Bound states of a waveguide junction with three leads

← A · ↑
· B C D
· ↓ · ·

The lettered columns are 2, 1 and 2 wide, and the rows, from the top, 1 and 2 high. Each arrow continues its row or column to infinity. With hard walls, bound the eigenvalues λₙ of −∇² below the continuum.

Bounds are rounded outwards (lower ones down, upper ones up). Gaps and binding energies come from the printed numbers.

The leads are 1 and 2 wide, so the continuum's edge is π²/4 = 2.467401. Cutting off the leads and separating these pieces, with Neumann conditions on all sides that aren't entirely wall, can only lower any level that lies below the edge:

piece | size | hard on | levels/π²
A | 2×1 | right, top | too high: (1/4)² + (1/2)² = 5/16
BCD | 5×2 | left, right | (1/5)² + 0 = 1/25; (2/5)² + 0 = 4/25; too high: (1/5)² + (1/2)² = 29/100

With two values below 1/4, at most two levels lie there. Hard walls around BCD give 29/100, too high to show binding.

Cut each lead off. A hard wall at the cut raises the levels. A Robin wall with the coefficient κ = √(t − ε), where t is that lead's threshold, can only lower any level that lies below the energy ε. With ε at the edge, finite elements (Lehmann–Goerisch from below, Ritz from above) bracket the count:

lead kept, in widths | Robin levels ≥ | hard levels ≤ | count | time
0 | 1.713, 2.291, 4.464 | 2.476 | 0 to 2 | 0.2 s
1/2 | 1.930, 2.390, 3.372 | 2.069, 2.789 | 1 to 2 | 0.3 s
3/2 | 1.984, 2.421, 2.697 | 1.993, 2.520 | 1 to 2 | 0.4 s

Putting ε at each level gives the lower bounds below, and trial tails that decay at the rate κ give the upper ones. Binding is the edge minus the upper bound.

n | widest lead's κ | lower | upper | binding/edge | gap/binding
1 | 0.6918 | 1.98858 | 1.98863 | 19.4% | 0.010%
2 | 0.1546 | 2.443447 | 2.443486 | 0.97% | 0.16%

So exactly two levels lie below the edge, and the hard walls miss one. The maps give the trial probabilities in percent (uncertified), with the sign of ψ, or ± where both signs matter.

n = 1, with 14% in the leads:
 3  ·  ·
53 17 13

n = 2, with 68% in the leads:
 <1   ·   ·
 −8  +1 +23